An electron and a repulsive charge in a disc with a magnetic field: Temple and Lehmann bounds

In effective atomic units, H = ½(−i∇ + A)² + 1/r acts in the 2D continuum region r < 0.25, with ψ = 0 at r = 0.25. The vector potential A_φ = 32r describes a uniform field B = 64. States go as e^(imφ). Enclose E, the second level with m = 0. Levels are counted within that sector.

Bounds, including intermediate ones, are rounded outwards (lower ones down, upper ones up). Gaps and percentages come from the printed numbers.

If E < ρ ≤ E₃, the third level, then (H − E)(H − ρ) ≥ 0. That gives Temple's E ≥ ⟨H⟩ − variance/(ρ − ⟨H⟩) whenever ⟨H⟩ < ρ. Here ½(m/r + A_φ)² = 512r². Since 1/r + 512r² ≥ 15.1, and the third level without it is at least 599, E₃ ≥ 614.1. Rounding down, take ρ = 614.

Put r = 0.25x and write the radial function as f(x). On 0 < x < 1,
  Hf = [−8x f″ − 8f′ + (4 + 32x³)f]/x.
The measure is x dx, and f needs f(1) = 0. In two dimensions ⟨H²⟩ diverges without the cusp f′(0) = ½f(0), so that is imposed too. The first three basis functions are
  f₁ = 2 + x − 3x²,  Hf₁ = 100 − 12x + 64x² + 32x³ − 96x⁴
  f₂ = x² − x³,  Hf₂ = −32 + 76x − 4x² + 32x⁴ − 32x⁵
  f₃ = x³ − x⁴,  Hf₃ = −72x + 132x² − 4x³ + 32x⁵ − 32x⁶
i, j | ⟨fᵢ, fⱼ⟩ | ⟨fᵢ, Hfⱼ⟩ | ⟨Hfᵢ, Hfⱼ⟩
1, 1 | 53/60 | 6514/105 | 192804/35
1, 2 | 13/210 | 563/105 | 652984/693
2, 2 | 1/168 | 292/315 | 1094332/3465
1, 3 | 31/840 | 1124/315 | 3073988/3465
2, 3 | 1/252 | 5101/6930 | 4933688/15015
3, 3 | 1/360 | 2203/3465 | 374394/1001

The 2×2 secular equation ε² − 367.708ε + 20170.8 ≈ 0 has roots 67.101 and 300.61 (rounded up), so E ≤ 300.61. Lehmann's vector, which maximizes the Temple bound, is near
  f = f₁ − 15f₂ = 2 + x − 18x² + 15x³,
  Hf = 580 − 1152x + 124x² + 32x³ − 576x⁴ + 480x⁵,
with ⟨H⟩ = 92192/307 ≈ 300 and variance 41980. Subtracting 41980/314 ≈ 134 gives E ≥ 166.
The 3×3 secular equation ε³ − 1092.505ε² + 273990.7ε − 1.376616e7 ≈ 0 has roots 67.088, 272.56 and 752.86 (rounded up), so E ≤ 272.56. Lehmann's vector is near
  f = f₁ − 25f₂ + 17f₃ = 2 + x − 28x² + 42x³ − 17x⁴,
  Hf = 900 − 3136x + 2408x² − 36x³ − 896x⁴ + 1344x⁵ − 544x⁶,
with ⟨H⟩ = 730520/2673 ≈ 273.296 and variance 1764. Subtracting 1764/340.7 ≈ 5.178 gives E ≥ 268.11.

More polynomials close the gap, which is given relative to Δ = E₃ − E ≈ 358:
functions | Ritz upper | Temple with Ritz's vector | Lehmann lower | gap/Δ | seconds
2 | 301 | 166 | 166 | 0.38 | 0.003
3 | 272.6 | 268.0 | 268.6 | 0.011 | 0.004
4 | 271.3 | 267.4 | 270.0 | 0.0036 | 0.006
5 | 270.917 | 270.881 | 270.896 | 5.9e-5 | 0.006
7 | 270.912927 | 270.912874 | 270.912886 | 1.1e-7 | 0.01
9 | 270.912923707 | 270.912923676 | 270.912923686 | 5.9e-11 | 0.01

The lower bound that each floor gives, with three functions (the last is min Hψ/ψ for a polynomial with two nodes):
floor | ρ | Lehmann
potential's minimum | 614.1 | 268.69
local energy | 628 | 268.85
At ρ = 614, raising the lower bound from 268.6 to 270.912923686 closes 58% of the 3-function gap.

Local-energy bounds on the lowest level at five values of m:
m | lower | upper
1 | 168.30 | 168.31
0 | 67.07 | 67.08
−1 | 104.30 | 104.31
−2 | 166.94 | 166.95
−3 | 250.74 | 250.75
So E lies above the lowest levels of m = 1, 0, −1, −2 and −3.